Quantum Max Cut on a 5-regular bipartite graph with 14 vertices and 35 edges

On 14 qubits, hᵢⱼ = (1 − SWAPᵢⱼ)/2 projects on a singlet. Bound the top eigenvalue λ of Σ hᵢⱼ over the 35 edges 1–2, 1–4, 1–6, 1–8, 1–14, 2–3, 2–5, 2–11, 2–13, 3–4, 3–6, 3–8, 3–12, 4–5, 4–7, 4–13, 5–6, 5–10, 5–12, 6–7, 6–9, 7–8, 7–10, 7–14, 8–9, 8–11, 9–10, 9–12, 9–14, 10–11, 10–13, 11–12, 11–14, 12–13, 13–14.

Bounds are rounded outwards (lower ones down, upper ones up). Percentages come from the printed bounds, and the share of λ that the cut achieves is rounded down.

Any state's score bounds λ from below. A maximum cut, {1,3,5,7,9,11,13} | {2,4,6,8,10,12,14}, takes every edge, and scores 35/2 as a product state. Singlets on the matching 1–14, 2–13, 3–12, 4–7, 5–10, 6–9, 8–11 leave 1/4 on the other edges, and score 7 + 28/4 = 14.

From above, a star of d edges has Σh ≤ (d+1)/2, so the positive parts of 2⟨h⟩ − 1 form a fractional matching. Its dual, yᵢ + yⱼ ≥ 1 with y = 1 on {2,4,6,8,10,12,14} (0 elsewhere), gives λ ≤ (35 + 7)/2 = 21.

Squares of Hermitian operators are nonnegative, and expand by h² = h and {hᵢⱼ, hᵢₖ} = (hᵢⱼ + hᵢₖ − hⱼₖ)/2. Images are under the 28 symmetries generated by (1 2)(3 4)(5 6)(7 12)(8 13)(9 10)(11 14) and (2 14)(3 7)(4 8)(5 9)(10 12)(11 13).
  (3 − (h₁,₂ + h₁,₄ + h₁,₆ + h₁,₈ + h₁,₁₄))² = 9 − 3(h₁,₂ + h₁,₄ + h₁,₆ + h₁,₈ + h₁,₁₄) − 0.5(h₂,₄ + h₂,₆ + h₂,₈ + h₂,₁₄ + h₄,₆ + h₄,₈ + h₄,₁₄ + h₆,₈ + h₆,₁₄ + h₈,₁₄), weight 1, 14 images
The weighted sum is ≥ 0, with constant 14×9 = 126. Dropping non-edges, each coefficient of −h should reach 6:
  14 edges like 1–2: 2×3 = 6
  14 edges like 1–4: 2×3 = 6
  7 edges like 1–6: 2×3 = 6
So λ ≤ 126/6 = 21.

Diagonalization certifies 20.5862 ≤ λ ≤ 20.5863. Measured from the lower end, the stars are 2.0% off and these squares 2.0%. At level k of a hierarchy, a semidefinite program finds the best sum of squares of degree-k polynomials in Paulis or swaps:
  Pauli level 1 (7 moments): λ ≤ 35.0001, 70% off
  swap level 1 (145 moments): λ ≤ 20.6592, 0.35% off
  Pauli level 2 (145 moments, 0.2 s): λ ≤ 20.6310, 0.22% off

Uncertified ⟨h⟩ at swap level 1 (in brackets, the top eigenstate), for one edge of each symmetry class: 0.59 (0.59) on 1–2, 0.59 (0.59) on 1–4, 0.59 (0.59) on 1–6.

Total spin 7 scores 0. For each lower total spin S, the top eigenvalue, and its bound from swap level 1 with ⟨hS²⟩ = S(S+1)⟨h⟩ imposed:
  S = 6, irrep [13,1], dimension 14 − 1 = 13: 5; bound 5.001
  S = 5, irrep [12,2], dimension 91 − 14 = 77: 9.385; bound 9.522
  S = 4, irrep [11,3], dimension 364 − 91 = 273: 13.087; bound 13.281
  S = 3, irrep [10,4], dimension 1001 − 364 = 637: 16.073; bound 16.233
  S = 2, irrep [9,5], dimension 2002 − 1001 = 1001: 18.325; bound 18.446
  S = 1, irrep [8,6], dimension 3003 − 2002 = 1001: 19.831; bound 19.922
  S = 0, irrep [7,7], dimension 3432 − 3003 = 429: 20.586; bound 20.660
Only S = 0 has a bound reaching λ.

By the printed squares alone, the cut achieves 17.5/21 ≥ 83.3% of λ.